# A lower bound that keeps the on-site repulsion, by freezing one spin at a time: H₅⁻ on a cubic lattice with spacing 1.00 Å

H₅⁻, on the sites (0,0,0), (0,1,0), (0,1,1), (0,2,0), (1,1,0) of a cubic lattice with spacing 1.00 Å. We keep all 6 electrons, in 5 atom-centred combinations of RHF/6-31G orbitals. They are 1 = s(H1), 2 = s(H2), 3 = s(H3), 4 = s(H4), 5 = s(H5). Only the Coulomb integrals (pp|qq) are kept, and the mean field of the others is included in h.

H = Σ h_pq E_pq + ½ Σ (pq|rs) (E_pq E_rs − δ_qr E_ps), where E_pq = a†_p↑ a_q↑ + a†_p↓ a_q↓. It is defined by these rounded integrals, in units of 10 millihartree, with h_pq = h_qp and (pq|rs) = (qp|rs) = (rs|pq). Any others are zero.
h11 = −179, h22 = −228, h33 = −189, h44 = −179, h55 = −189, h12 = −25, h13 = −7, h14 = 10, h15 = −7, h23 = −21, h24 = −25, h25 = −21, h34 = −7, h35 = −3, h45 = −7
(11|11) = 69, (11|22) = 43, (11|33) = 31, (11|44) = 24, (11|55) = 31, (22|22) = 96, (22|33) = 41, (22|44) = 43, (22|55) = 41, (33|33) = 66, (33|44) = 31, (33|55) = 32, (44|44) = 69, (44|55) = 31, (55|55) = 66

Proved bounds are rounded outwards, gaps and percentages come from the printed bounds, and a number after “at most” is rounded up. Means, estimates and other approximate numbers below are rounded one at a time, so a list of them can miss its exact total in the last digit, and one that shows as zero may just be small.

The aim is to bound the lowest energy E of 6 electrons from below, by an argument whose matrices have only one row for each orbital. Write n1 = E_11, T12 = E_12 + E_21 and so on, and |A|² = A†A.

## A trial state

For an upper bound use a Gutzwiller state ψ. Start from the determinant with these molecular orbitals, given as unnormalized combinations of orbitals 1 to 5:
two electrons in each of (3, 4, −2, 3, 10), (1, 0, 0, −1, 0) and (3, 4, 10, 3, −2)
Expand it in occupations of the original orbitals, and multiply each term by g_p for every doubly occupied p, with g = (0.65, 0.85, 0.45, 0.65, 0.45).
Summing exactly over its 64 determinants gives, for the occupations and the main hops,
⟨n1⟩ ≈ 1.29, ⟨n2⟩ ≈ 0.84, ⟨n3⟩ ≈ 1.29, ⟨n4⟩ ≈ 1.29, ⟨n5⟩ ≈ 1.29, ⟨T12⟩ ≈ 0.97, ⟨T13⟩ ≈ 0.54, ⟨T14⟩ ≈ −1.33, ⟨T15⟩ ≈ 0.54, ⟨T23⟩ ≈ 0.92, ⟨T24⟩ ≈ 0.97, ⟨T25⟩ ≈ 0.92, ⟨T34⟩ ≈ 0.54, ⟨T45⟩ ≈ 0.54
The one-electron part of H has the mean −1252.906 and the repulsion 559.203, both rounded up, so E ≤ −693.70.

## Dropping the fluctuations

Measure the charges from round values near their means, δn = n − (1.3, 0.8, 1.3, 1.3, 1.3), and let W = ½ Σ (pp|qq) δn_p δn_q, summed over all p and q. Then
H − W = −737.79 + 22.4 n1 + 19.2 n2 + 18.8 n3 + 22.4 n4 + 18.8 n5 − 25 T12 − 7 T13 + 10 T14 − 7 T15 − 21 T23 − 25 T24 − 21 T25 − 7 T34 − 3 T35 − 7 T45
Call the matrix of this one-electron operator F. Its eigenvalues, rounded down and checked exactly, are −31.75, 12.4, 21.8, 35.41 and 63.73. The Coulomb matrix (pp|qq) is positive definite, so dropping W and filling the lowest levels gives Onsager's bound, E ≥ −737.79 − 2·31.75 + 2·12.4 + 2·21.8 = −732.89.

That is about 39.19 below the upper bound, and ⟨W⟩ in ψ accounts for 33.53 of it, because hopping keeps the charges fluctuating:
⟨δn1²⟩ ≈ 0.35, ⟨δn2²⟩ ≈ 0.43, ⟨δn3²⟩ ≈ 0.29, ⟨δn4²⟩ ≈ 0.35, ⟨δn5²⟩ ≈ 0.29

## How much on-site repulsion can be kept

The next argument can handle on-site terms ½ u_p δn_p², so take as much of them out of W as leaves the rest a sum of squares. Then Σ u_p c_p² can't exceed Σ (pp|qq) c_p c_q for any charges c that add up to zero. The tightest limits from moving one charge between two orbitals, along with the tightest for each orbital, are
u1 + u2 ≤ 79, u1 + u3 ≤ 73, u1 + u5 ≤ 73, u3 + u4 ≤ 73, u3 + u5 ≤ 68
W is smallest on a pattern of charges near c = (2, −1, −1, 2, −2), which gives the limit 4 u1 + u2 + u3 + 4 u4 + 4 u5 ≤ 456.
Each unit of u_p gains about ½ ⟨δn_p²⟩, and the estimates here use unrounded values. Equal values can go up to about 32.5, for an estimated gain of 27.6. By this estimate, it is better to spend where the fluctuation is largest for its coefficient in these limits. Within the limits from every possible c, we maximize a weighted sum of the √(u_p + ū), where ū is the limit for equal values. We try weighting by the fluctuations, and then by how fast each u_p raises the next argument's bound, and keep the u with the higher bound. Tuning numerically gives
u = (29, 40, 33, 29, 33), with an estimated gain of 28.1.
With these values, the rest of W is smallest on a pattern of charges near c = (−1, 1, 1, −1, 0), which gives the limit u1 + u2 + u3 + u4 ≤ 134.
The δn add up to zero, so eliminate δn5 from W′ = W − ½ Σ u_p δn_p² and complete the square in each of the others in turn. The weights are about 5.5, 2.8, 0.92 and 1.1, all positive, so W′ ≥ 0, and dropping it leaves a Hubbard model.

## Freezing one spin at a time

Let z_p = n_p − 1 and s_pσ = 2 a†_pσ a_pσ − 1, which is ±1. Then ½ u_p z_p² = Δ_p (1 + s_p↑ s_p↓), with Δ = u/4. Following Langer and Mattis, give half of this interaction to each spin. The up electrons then move in a potential ±Δ_p that the down electrons set:
K↑ = Σ M_pq (a†_p↑ a_q↑ − ½ δ_pq), with M_pq = f_pq + δ_pq Δ_p s_p↓,
and likewise for K↓. Off the diagonal, f = F. On it, f_pp = F_pp − u_p z̄_p − μ − v_p, where z̄ = z − δn is roughly the mean of z, and μ is a chemical potential, which is tuned, and usually puts zero between the filled and empty eigenvalues of f, or near a half-filled one. The terms v_p z_p are held back to cancel ones that the squares will produce, so v is adjusted to match those, both before and after the squares are rounded. Take
Δ = (7.25, 10, 8.25, 7.25, 8.25)
z̄ = (0.3, −0.2, 0.3, 0.3, 0.3)
μ = 26
v = (−2.4, 2, −3.3, −2.6, −3.2)
Then f has the diagonal (−9.9, −0.8, −13.8, −9.7, −13.9). The constant gains tr F + Σ Δ + ½ Σ u z̄² + μ Σ z, and becomes −737.79 + 101.6 + 41 + 6.38 + 26 = −562.81. So
H ≥ K↑ + K↓ − 562.81 − 2.4 z1 + 2 z2 − 3.3 z3 − 2.6 z4 − 3.2 z5

For two vectors χ and φ, let C = Σ χ_p a_p↑ and B = Σ (Mφ)_p a_p↑. The s_p↓ commute with every a_q↑, so B†B + BB† is just |Mφ|², and the terms with six fermion operators cancel between these two squares:
|wC + B|² + |wC† − B†|² = w² |χ|² + |Mφ|² + w ([C†, B] + [B†, C])
If the χ and φ run over dual bases, the commutators add up to 4K↑. Since s² = 1, |Mφ|² = φ·Qφ + 2 Σ Δ_p φ_p (fφ)_p s_p↓, where Q = f² + Δ². So, dividing by 4w and adding the two spins,
K↑ + K↓ ≥ −Σ (w |χ|² + φ·Qφ/w)/2 − Σ r_p z_p, with r_p = Δ_p Σ φ_p (fφ)_p/w,
where the unlabelled sums run over the basis, and each member has its own w > 0. Call the first sum the cost. The lower triangle of Q, rounded, is
1: 974
2: 312, 2233
3: 642, 720, 807
4: 527, 307, 641, 970
5: 643, 722, 622, 641, 809

## Choosing the basis

The simplest choice makes χ = φ each orbital in turn, with w = √Q_pp. The cost is then about 31.2 + 47.3 + 28.4 + 31.1 + 28.4 = 166.4, which would give about −729.2 if the terms in z still cancelled. That wastes the off-diagonal part of Q. Replacing the basis vector φ⁽ᵏ⁾ by φ⁽ᵏ⁾ − x φ⁽ʲ⁾, and χ⁽ʲ⁾ by χ⁽ʲ⁾ + x χ⁽ᵏ⁾, keeps the bases dual. To second order it is best at x = Q_jk/(w_j (w_j + w_k)), where it gains Q_jk²/(2 w_j w_k (w_j + w_k)). These are the pairs with a Q_jk that is not rounded to zero, or the twelve largest if there are more, worked out from the unrounded Q.

| j, k | x | estimated gain |
| --- | --- | --- |
| 1, 2 | 0.13 | 0.42 |
| 1, 3 | 0.35 | 3.90 |
| 1, 4 | 0.27 | 2.29 |
| 1, 5 | 0.35 | 3.90 |
| 2, 3 | 0.20 | 2.55 |
| 2, 4 | 0.08 | 0.41 |
| 2, 5 | 0.20 | 2.56 |
| 3, 4 | 0.38 | 3.90 |
| 3, 5 | 0.39 | 4.21 |
| 4, 5 | 0.35 | 3.89 |

No basis can bring the cost below the trace of √Q, which is about 142.2. That is reached when Σ w χχᵀ = √Q, so take the χ from completing squares in √Q, which to first order gives the x above. We choose the basis before the last adjustment of v, and so with a Q slightly different from the one shown. The dual vectors φ form a triangular matrix. Round it to one decimal, move entries below its diagonal by 0.1 where that lowers the cost, and drop those that gain almost nothing. The χ are then the exact duals of the φ, and are shown rounded. Each w is near √(φ·Qφ/|χ|²), and each cost (w |χ|² + φ·Qφ/w)/2 is rounded up.

| φ | χ | φ·Qφ | w | cost |
| --- | --- | --- | --- | --- |
| (1, 0, 0, 0, 0) | (1, 0.1, 0.42, 0.2, 0.38) | 973.6 | 27 | 36.54 |
| (−0.1, 1, 0, 0, 0) | (0, 1, 0.2, 0, 0.2) | 2180 | 45 | 48.53 |
| (−0.4, −0.2, 1, 0, 0) | (0, 0, 1, 0.5, 0.15) | 300 | 15 | 19.55 |
| (0, 0.1, −0.5, 1, 0) | (0, 0, 0, 1, 0.3) | 542.4 | 22 | 24.32 |
| (−0.3, −0.2, 0, −0.3, 1) | (0, 0, 0, 0, 1) | 183.5 | 14 | 13.56 |

They give r ≈ (−2.34, 1.99, −3.33, −2.54, −3.24). Since |z_p| ≤ 1, what is left of Σ (v_p − r_p) z_p is at least −0.2. Hence
E ≥ −562.81 − 36.54 − 48.53 − 19.55 − 24.32 − 13.56 − 0.2 = −705.51
which closes 70% of the gap between Onsager's bound and the upper bound.

## Where the slack is

The lower bound is at most 11.81 below the upper bound. Evaluating each nonnegative part in ψ shows where that slack lies.

| part | slack |
| --- | --- |
| W′, the repulsion that was dropped | 5.38 |
| the squares of the first row | 0.89 |
| the squares of the second row | 1.35 |
| the squares of the third row | 1.45 |
| the squares of the fourth row | 0.93 |
| the squares of the fifth row | 1.60 |
| rounding, and the leftover terms in z | 0.21 |

## Result

So −705.51 ≤ E ≤ −693.70 is proved for this Hamiltonian. The window is 11.81 wide (about 118 millihartree). Diagonalizing in floating point gives E ≈ −694.61, which isn't part of the proof.

# The same method for H₅⁻ on a cubic lattice with spacing 1.50 Å

H₅⁻, on the sites (0,0,0), (0,1,0), (0,1,1), (0,2,0), (1,1,0) of a cubic lattice with spacing 1.50 Å. We keep all 6 electrons, in 5 atom-centred combinations of RHF/6-31G orbitals. They are 1 = s(H1), 2 = s(H2), 3 = s(H3), 4 = s(H4), 5 = s(H5). Only the Coulomb integrals (pp|qq) are kept, and the mean field of the others is included in h.

H = Σ h_pq E_pq + ½ Σ (pq|rs) (E_pq E_rs − δ_qr E_ps), where E_pq = a†_p↑ a_q↑ + a†_p↓ a_q↓. It is defined by these rounded integrals, in units of 10 millihartree, with h_pq = h_qp and (pq|rs) = (qp|rs) = (rs|pq). Any others are zero.
h11 = −149, h22 = −182, h33 = −154, h44 = −149, h55 = −154, h12 = −12, h13 = −3, h14 = 4, h15 = −3, h23 = −11, h24 = −12, h25 = −11, h34 = −3, h35 = −1, h45 = −3
(11|11) = 63, (11|22) = 33, (11|33) = 24, (11|44) = 18, (11|55) = 24, (22|22) = 78, (22|33) = 32, (22|44) = 33, (22|55) = 32, (33|33) = 63, (33|44) = 24, (33|55) = 24, (44|44) = 63, (44|55) = 24, (55|55) = 63

The aim is to bound the lowest energy E of 6 electrons from below, by an argument whose matrices have only one row for each orbital.

## A trial state

For an upper bound use a Gutzwiller state ψ. Start from the determinant with these molecular orbitals, given as unnormalized combinations of orbitals 1 to 5:
two electrons in each of (10, 3, 6, −4, 3), (−4, 3, 6, 10, 3) and (1, 1, −7, 1, 10)
Expand it in occupations of the original orbitals, and multiply each term by g_p for every doubly occupied p, with g = (0.4, 0.7, 0.2, 0.4, 0.2).
Summing exactly over its 64 determinants gives, for the occupations and the main hops,
⟨n1⟩ ≈ 1.32, ⟨n2⟩ ≈ 0.95, ⟨n3⟩ ≈ 1.21, ⟨n4⟩ ≈ 1.32, ⟨n5⟩ ≈ 1.21, ⟨T12⟩ ≈ 1.00, ⟨T23⟩ ≈ 0.74, ⟨T24⟩ ≈ 1.00, ⟨T25⟩ ≈ 0.74
The one-electron part of H has the mean −986.227 and the repulsion 441.063, both rounded up, so E ≤ −545.16.

## Dropping the fluctuations

Measure the charges from round values near their means, δn = n − (1.3, 1, 1.2, 1.3, 1.2), and let W = ½ Σ (pp|qq) δn_p δn_q, summed over all p and q. Then
H − W = −613.53 + 15.4 n1 + 19.6 n2 + 13.3 n3 + 15.4 n4 + 13.3 n5 − 12 T12 − 3 T13 + 4 T14 − 3 T15 − 11 T23 − 12 T24 − 11 T25 − 3 T34 − T35 − 3 T45
Its eigenvalues, rounded down and checked exactly, are −8.94, 11.4, 14.3, 21.45 and 38.77. The Coulomb matrix (pp|qq) is positive definite, so dropping W and filling the lowest levels gives Onsager's bound, E ≥ −613.53 − 2·8.94 + 2·11.4 + 2·14.3 = −580.01.

That is about 34.85 below the upper bound, and ⟨W⟩ in ψ accounts for 25.67 of it, because hopping keeps the charges fluctuating:
⟨δn1²⟩ ≈ 0.28, ⟨δn2²⟩ ≈ 0.38, ⟨δn3²⟩ ≈ 0.19, ⟨δn4²⟩ ≈ 0.28, ⟨δn5²⟩ ≈ 0.19

## How much on-site repulsion can be kept

The next argument can handle on-site terms ½ u_p δn_p², so take as much of them out of W as leaves the rest a sum of squares. Then Σ u_p c_p² can't exceed Σ (pp|qq) c_p c_q for any charges c that add up to zero. The tightest limits from moving one charge between two orbitals, along with the tightest for each orbital, are
u1 + u2 ≤ 75, u2 + u3 ≤ 77, u2 + u4 ≤ 75, u2 + u5 ≤ 77
W is smallest on a pattern of charges near c = (−2, 2, 1, −2, 1), which gives the limit 4 u1 + 4 u2 + u3 + 4 u4 + u5 ≤ 478.
Equal values can go up to about 34.1, for an estimated gain of 22.3. Tuning numerically gives
u = (31, 36, 38, 31, 38), with an estimated gain of 22.5.
With these values, the rest of W is smallest on a pattern of charges near c = (−1, 2, 0, −1, 0), which gives the limit u1 + 4 u2 + u4 ≤ 210.
The δn add up to zero, so eliminate δn5 from W′ = W − ½ Σ u_p δn_p² and complete the square in each of the others in turn. The weights are about 4.5, 1.3, 0.83 and 1.1, all positive, so W′ ≥ 0, and dropping it leaves a Hubbard model.

## Freezing one spin at a time

Take
Δ = (7.75, 9, 9.5, 7.75, 9.5)
z̄ = (0.3, 0, 0.2, 0.3, 0.2)
μ = 17
v = (−3.3, 1.7, −3.9, −3.3, −3.9)
Then f has the diagonal (−7.6, 0.9, −7.4, −7.6, −7.4). The constant gains tr F + Σ Δ + ½ Σ u z̄² + μ Σ z, and becomes −613.53 + 77 + 43.5 + 4.31 + 17 = −471.72. So
H ≥ K↑ + K↓ − 471.72 − 3.3 z1 + 1.7 z2 − 3.9 z3 − 3.3 z4 − 3.9 z5

The lower triangle of Q, rounded, is
1: 296
2: 98, 612
3: 168, 155, 285
4: 101, 98, 168, 296
5: 168, 155, 154, 168, 285

## Choosing the basis

The simplest choice makes χ = φ each orbital in turn, with w = √Q_pp. The cost is then about 17.2 + 24.7 + 16.9 + 17.2 + 16.9 = 92.9, which would give about −564.6 if the terms in z still cancelled. That wastes the off-diagonal part of Q. These are the pairs with a Q_jk that is not rounded to zero, or the twelve largest if there are more, worked out from the unrounded Q.

| j, k | x | estimated gain |
| --- | --- | --- |
| 1, 2 | 0.14 | 0.27 |
| 1, 3 | 0.29 | 1.43 |
| 1, 4 | 0.17 | 0.50 |
| 1, 5 | 0.29 | 1.43 |
| 2, 3 | 0.15 | 0.69 |
| 2, 4 | 0.09 | 0.27 |
| 2, 5 | 0.15 | 0.69 |
| 3, 4 | 0.29 | 1.43 |
| 3, 5 | 0.27 | 1.23 |
| 4, 5 | 0.29 | 1.43 |

No basis can bring the cost below the trace of √Q, which is about 85.5. That is reached when Σ w χχᵀ = √Q, so take the χ from completing squares in √Q, which to first order gives the x above.

| φ | χ | φ·Qφ | w | cost |
| --- | --- | --- | --- | --- |
| (1, 0, 0, 0, 0) | (1, 0.1, 0.31, 0.093, 0.26) | 296 | 16 | 18.71 |
| (−0.1, 1, 0, 0, 0) | (0, 1, 0.1, 0.03, 0.116) | 595 | 24 | 24.69 |
| (−0.3, −0.1, 1, 0, 0) | (0, 0, 1, 0.3, 0.16) | 192 | 13 | 14.64 |
| (0, 0, −0.3, 1, 0) | (0, 0, 0, 1, 0.2) | 220.7 | 15 | 15.16 |
| (−0.2, −0.1, −0.1, −0.2, 1) | (0, 0, 0, 0, 1) | 154.1 | 12 | 12.43 |

They give r ≈ (−3.303, 1.695, −3.959, −3.361, −3.958). Since |z_p| ≤ 1, what is left of Σ (v_p − r_p) z_p is at least −0.19. Hence
E ≥ −471.72 − 18.71 − 24.69 − 14.64 − 15.16 − 12.43 − 0.19 = −557.54
which closes 64% of the gap between Onsager's bound and the upper bound.

## Where the slack is

The lower bound is at most 12.38 below the upper bound.

| part | slack |
| --- | --- |
| W′, the repulsion that was dropped | 3.14 |
| the squares of the first row | 1.27 |
| the squares of the second row | 2.11 |
| the squares of the third row | 1.99 |
| the squares of the fourth row | 1.40 |
| the squares of the fifth row | 2.21 |
| rounding, and the leftover terms in z | 0.26 |

## Result

So −557.54 ≤ E ≤ −545.16 is proved for this Hamiltonian. The window is 12.38 wide (about 124 millihartree). Diagonalizing in floating point gives E ≈ −546.23, which isn't part of the proof.

# The same method for H₅⁻ on a cubic lattice with spacing 2.25 Å

H₅⁻, on the sites (0,0,0), (0,1,0), (0,1,1), (0,2,0), (1,1,0) of a cubic lattice with spacing 2.25 Å. We keep all 6 electrons, in 5 atom-centred combinations of RHF/6-31G orbitals. They are 1 = s(H1), 2 = s(H2), 3 = s(H3), 4 = s(H4), 5 = s(H5). Only the Coulomb integrals (pp|qq) are kept, and the mean field of the others is included in h.

H = Σ h_pq E_pq + ½ Σ (pq|rs) (E_pq E_rs − δ_qr E_ps), where E_pq = a†_p↑ a_q↑ + a†_p↓ a_q↓. It is defined by these rounded integrals, in units of 10 millihartree, with h_pq = h_qp and (pq|rs) = (qp|rs) = (rs|pq). Any others are zero.
h11 = −119, h22 = −145, h33 = −123, h44 = −119, h55 = −123, h12 = −5, h13 = −1, h14 = 2, h15 = −1, h23 = −5, h24 = −5, h25 = −5, h34 = −1, h35 = 1, h45 = −1
(11|11) = 59, (11|22) = 24, (11|33) = 17, (11|44) = 12, (11|55) = 17, (22|22) = 65, (22|33) = 23, (22|44) = 24, (22|55) = 23, (33|33) = 61, (33|44) = 17, (33|55) = 17, (44|44) = 59, (44|55) = 17, (55|55) = 61

The aim is to bound the lowest energy E of 6 electrons from below, by an argument whose matrices have only one row for each orbital.

## A trial state

For an upper bound use a Gutzwiller state ψ. Start from the determinant with these molecular orbitals, given as unnormalized combinations of orbitals 1 to 5:
two electrons in each of (10, 3, 4, −3, 4), (−3, 3, 4, 10, 4) and (0, 0, 1, 0, −1)
Expand it in occupations of the original orbitals, and multiply each term by g_p for every doubly occupied p, with g = (0.2, 0.5, 0.1, 0.2, 0.1).
Summing exactly over its 64 determinants gives, for the occupations and the main hops,
⟨n1⟩ ≈ 1.29, ⟨n2⟩ ≈ 1.23, ⟨n3⟩ ≈ 1.10, ⟨n4⟩ ≈ 1.29, ⟨n5⟩ ≈ 1.10, ⟨T12⟩ ≈ 0.94, ⟨T23⟩ ≈ 0.52, ⟨T24⟩ ≈ 0.94, ⟨T25⟩ ≈ 0.52
The one-electron part of H has the mean −772.40 and the repulsion 331.23, both rounded up, so E ≤ −441.17.

## Dropping the fluctuations

Measure the charges from round values near their means, δn = n − (1.3, 1.2, 1.1, 1.3, 1.1), and let W = ½ Σ (pp|qq) δn_p δn_q, summed over all p and q. Then
H − W = −494.01 + 10 n1 + 13.5 n2 + 4.1 n3 + 10 n4 + 4.1 n5 − 5 T12 − T13 + 2 T14 − T15 − 5 T23 − 5 T24 − 5 T25 − T34 + T35 − T45
Its eigenvalues, rounded down and checked exactly, are −1.25, 3.1, 8, 10.83 and 21. The Coulomb matrix (pp|qq) is positive definite, so dropping W and filling the lowest levels gives Onsager's bound, E ≥ −494.01 − 2·1.25 + 2·3.1 + 2·8 = −474.31.

That is about 33.14 below the upper bound, and ⟨W⟩ in ψ accounts for 19.26 of it, because hopping keeps the charges fluctuating:
⟨δn1²⟩ ≈ 0.22, ⟨δn2²⟩ ≈ 0.30, ⟨δn3²⟩ ≈ 0.10, ⟨δn4²⟩ ≈ 0.22, ⟨δn5²⟩ ≈ 0.10

## How much on-site repulsion can be kept

The next argument can handle on-site terms ½ u_p δn_p², so take as much of them out of W as leaves the rest a sum of squares. Then Σ u_p c_p² can't exceed Σ (pp|qq) c_p c_q for any charges c that add up to zero. The tightest limits from moving one charge between two orbitals, along with the tightest for each orbital, are
u1 + u2 ≤ 76, u2 + u3 ≤ 80, u2 + u4 ≤ 76, u2 + u5 ≤ 80
W is smallest on a pattern of charges near c = (−1, 2, 0, −1, 0), which gives the limit u1 + 4 u2 + u4 ≤ 210.
Equal values can go up to about 35.0, for an estimated gain of 16.5. Tuning numerically gives
u = (35, 34, 43, 35, 43), with an estimated gain of 17.2.
The δn add up to zero, so eliminate δn5 from W′ = W − ½ Σ u_p δn_p² and complete the square in each of the others in turn. The weights are about 4.0, 1.3, 0.83 and 1.1, all positive, so W′ ≥ 0, and dropping it leaves a Hubbard model.

## Freezing one spin at a time

Take
Δ = (8.75, 8.5, 10.75, 8.75, 10.75)
z̄ = (0.3, 0.2, 0.1, 0.3, 0.1)
μ = 9
v = (−3.8, −0.2, −3.9, −3.9, −4)
Then f has the diagonal (−5.7, −2.1, −5.3, −5.6, −5.2). The constant gains tr F + Σ Δ + ½ Σ u z̄² + μ Σ z, and becomes −494.01 + 41.7 + 47.5 + 4.26 + 9 = −391.55. So
H ≥ K↑ + K↓ − 391.55 − 3.8 z1 − 0.2 z2 − 3.9 z3 − 3.9 z4 − 4 z5

The lower triangle of Q, rounded, is
1: 140
2: 39, 177
3: 33, 42, 172
4: 4, 39, 33, 139
5: 33, 42, 17, 33, 171

## Choosing the basis

The simplest choice makes χ = φ each orbital in turn, with w = √Q_pp. The cost is then about 11.8 + 13.3 + 13.1 + 11.8 + 13.1 = 63.1, which would give about −454.7 if the terms in z still cancelled. That wastes the off-diagonal part of Q. These are the pairs with a Q_jk that is not rounded to zero, or the twelve largest if there are more, worked out from the unrounded Q.

| j, k | x | estimated gain |
| --- | --- | --- |
| 1, 2 | 0.13 | 0.19 |
| 1, 3 | 0.11 | 0.14 |
| 1, 4 | 0.02 | 0.00 |
| 1, 5 | 0.11 | 0.14 |
| 2, 3 | 0.12 | 0.19 |
| 2, 4 | 0.12 | 0.19 |
| 2, 5 | 0.12 | 0.19 |
| 3, 4 | 0.10 | 0.14 |
| 3, 5 | 0.05 | 0.03 |
| 4, 5 | 0.11 | 0.14 |

No basis can bring the cost below the trace of √Q, which is about 61.9. That is reached when Σ w χχᵀ = √Q, so take the χ from completing squares in √Q, which to first order gives the x above.

| φ | χ | φ·Qφ | w | cost |
| --- | --- | --- | --- | --- |
| (1, 0, 0, 0, 0) | (1, 0.1, 0.11, 0.02, 0.11) | 140 | 12 | 12.05 |
| (−0.1, 1, 0, 0, 0) | (0, 1, 0.1, 0.11, 0.11) | 170.3 | 13 | 13.28 |
| (−0.1, −0.1, 1, 0, 0) | (0, 0, 1, 0.1, 0.01) | 160.6 | 13 | 12.75 |
| (0, −0.1, −0.1, 1, 0) | (0, 0, 0, 1, 0.1) | 129 | 11 | 11.42 |
| (−0.1, −0.1, 0, −0.1, 1) | (0, 0, 0, 0, 1) | 155.4 | 12 | 12.48 |

They give r ≈ (−3.853, −0.166, −3.889, −3.967, −4.031). Since |z_p| ≤ 1, what is left of Σ (v_p − r_p) z_p is at least −0.2. Hence
E ≥ −391.55 − 12.05 − 13.28 − 12.75 − 11.42 − 12.48 − 0.2 = −453.73
which closes 62% of the gap between Onsager's bound and the upper bound.

## Where the slack is

The lower bound is at most 12.56 below the upper bound.

| part | slack |
| --- | --- |
| W′, the repulsion that was dropped | 2.10 |
| the squares of the first row | 2.09 |
| the squares of the second row | 2.87 |
| the squares of the third row | 1.64 |
| the squares of the fourth row | 1.98 |
| the squares of the fifth row | 1.62 |
| rounding, and the leftover terms in z | 0.26 |

## Result

So −453.73 ≤ E ≤ −441.17 is proved for this Hamiltonian. The window is 12.56 wide (about 126 millihartree). Diagonalizing in floating point gives E ≈ −441.61, which isn't part of the proof.